Free energy of the Blume–Capel model on the square lattice

The infinite square lattice has a site at each integer (x,y). Bonds join sites that differ by (1,0) or (0,1). Each site has a spin σ = +1, 0 or −1. The Boltzmann weight has a factor (3/2)^(σᵢσⱼ) for each bond. Z sums these weights on a box of N sites with free boundaries. Bound p = lim (ln Z)/N, which is −βf per site.

Bounds are rounded outwards (lower ones down, upper ones up). Gaps and percentages come from the printed numbers, unless stated otherwise.

Give the states +, 0, − independent probabilities (4/7, 2/7, 1/7) on every site. By Gibbs–Bogoliubov, p is at least any state's entropy plus its mean log weight, here 0.9557 + (18/49) ln(3/2), so p ≥ 1.1046.

Order the sites by y, then x, and write the weight as a product of one factor W per site, which depends on that site and on a few earlier ones, its shield. Summing over the last site turns its W into a number R(shield), and so on backwards, so each site multiplies Z by between min R and max R. Moving a positive factor from some sites in one W to their translates in another leaves p unchanged, and can make R more even. Site 0 is the origin, and its shield is the first k of 1, 2, … = (−1,0), (0,−1), (1,−1), (2,−1), (3,−1), (−2,0), (4,−1), (−3,0). Shield states are listed up to reversing all spins.

With nothing moved, only the sites that interact with site 0 matter.
W = (3/2)^(σ₀σ₁ + σ₀σ₂), so R(++) = 9/4 + 1 + 4/9 = 133/36, R(+0) = R(0+) = 3/2 + 1 + 2/3 = 19/6, R(+−) = R(00) = 3.
Hence 3 ≤ e^p ≤ 133/36, and 1.098 ≤ p ≤ 1.307.

At k = 3, move factors from 1 to 0; 2 to 0; 1,2 to 0,3 and 2,3 to 1,0.
W = (3/2)^(σ₀σ₁ + σ₀σ₂) · (28/27)^(σ₀² − σ₁²) · (19/18)^(σ₀² − σ₂²) · (19/17)^(σ₀σ₃ − σ₁σ₂) · (38/37)^(σ₀σ₁ − σ₂σ₃), so R(+++) = 3.383, R(++0) = 3.272, R(++−) = 3.184, R(+0+) = 1.8174 + 0.9643 + 0.6131 ≈ 3.395, R(+00) = 3.276, R(+0−) = 3.185, R(+−+) = 3.366, R(+−0) = 3.257, R(+−−) = 1 + 0.994 + 1.184 = 3.178, R(0++) = 3.218, R(0+0) = 3.194, R(0+−) = 3.196, R(00+) = 3.203, R(000) = 3.189.
Hence, rounding outwards, 3.178 ≤ e^p ≤ 3.395, and 1.156 ≤ p ≤ 1.223.

At k = 4, move factors from 1 to 0; 2 to 0; 1,2 to 0,3; 1,3 to 0,4 and 2,3 to 1,0.
W = (3/2)^(σ₀σ₁ + σ₀σ₂) · (53/50)^(σ₀² − σ₁²) · (21/20)^(σ₀² − σ₂²) · (28/25)^(σ₀σ₃ − σ₁σ₂) · (39/38)^(σ₀σ₄ − σ₁σ₃) · (59/57)^(σ₀σ₁ − σ₂σ₃). The 41 sums run from R(+0−−) = 1.456 + 0.968 + 0.798 = 3.222 to R(++−+) = 2.0242 + 0.8522 + 0.4444 ≈ 3.321.
Hence, rounding outwards, 3.221 ≤ e^p ≤ 3.321, and 1.169 ≤ p ≤ 1.201.

Next, arbitrary moved factors are optimized for each side separately, the lower one by a local search. The upper bound is then the Markov entropy decomposition, which replaces the entropy per site by that of a site given its shield. Gaps are relative to Δ = p − 1.0986, the gain over uniformly random states, which is 0.0838 at the midpoint of the best bounds.
k | shield states | p ≥ | p ≤ | gap/Δ | time
2 | 5 | 1.123 | 1.252 | 154% | 0.1 s
3 | 14 | 1.160 | 1.204 | 53% | 0.1 s
4 | 41 | 1.173 | 1.191 | 21% | 0.2 s
5 | 122 | 1.175 | 1.189 | 17% | 0.2 s
6 | 365 | 1.1795 | 1.1851 | 6.7% | 0.4 s
7 | 1,094 | 1.1802 | 1.1845 | 5.1% | 2 s
8 | 3,281 | 1.1813 | 1.1834 | 2.5% | 24 s

Adding (1,−1) at k = 3 divides the gap by 2.9, while adding (3,−1) at k = 5 removes 22% of it. The Bethe approximation, 1.1753, lies 7.2% of Δ below the best lower bound. At k = 6, the upper bound is 1.307 with nothing moved, 1.2516 with one-site factors, 1.1863 with pairs, 1.1852 with triples and 1.1851 with four-site factors, as with all factors. Leaving one site that doesn't interact with site 0 out of the k = 6 shield raises the unrounded upper bound by these shares of Δ: (1,−1) 65%, (2,−1) 21%, (3,−1) 5.1%, (−2,0) 4.6%.

The local distribution that attains the k = 8 upper bound has, uncertified, ⟨σᵢσⱼ⟩ = 0.247 and ⟨σᵢ²⟩ = 0.726, against 0.184 and 0.714 in the product state. With an added weight w^(σᵢ²) for each site, w = 10/11 gives p ≤ 1.1152 and w = 11/10 gives p ≤ 1.2536. As p is convex in ln w, with slope ⟨σᵢ²⟩, chords to p ≥ 1.1813 prove 0.693 ≤ ⟨σᵢ²⟩ ≤ 0.759, averaged over sites.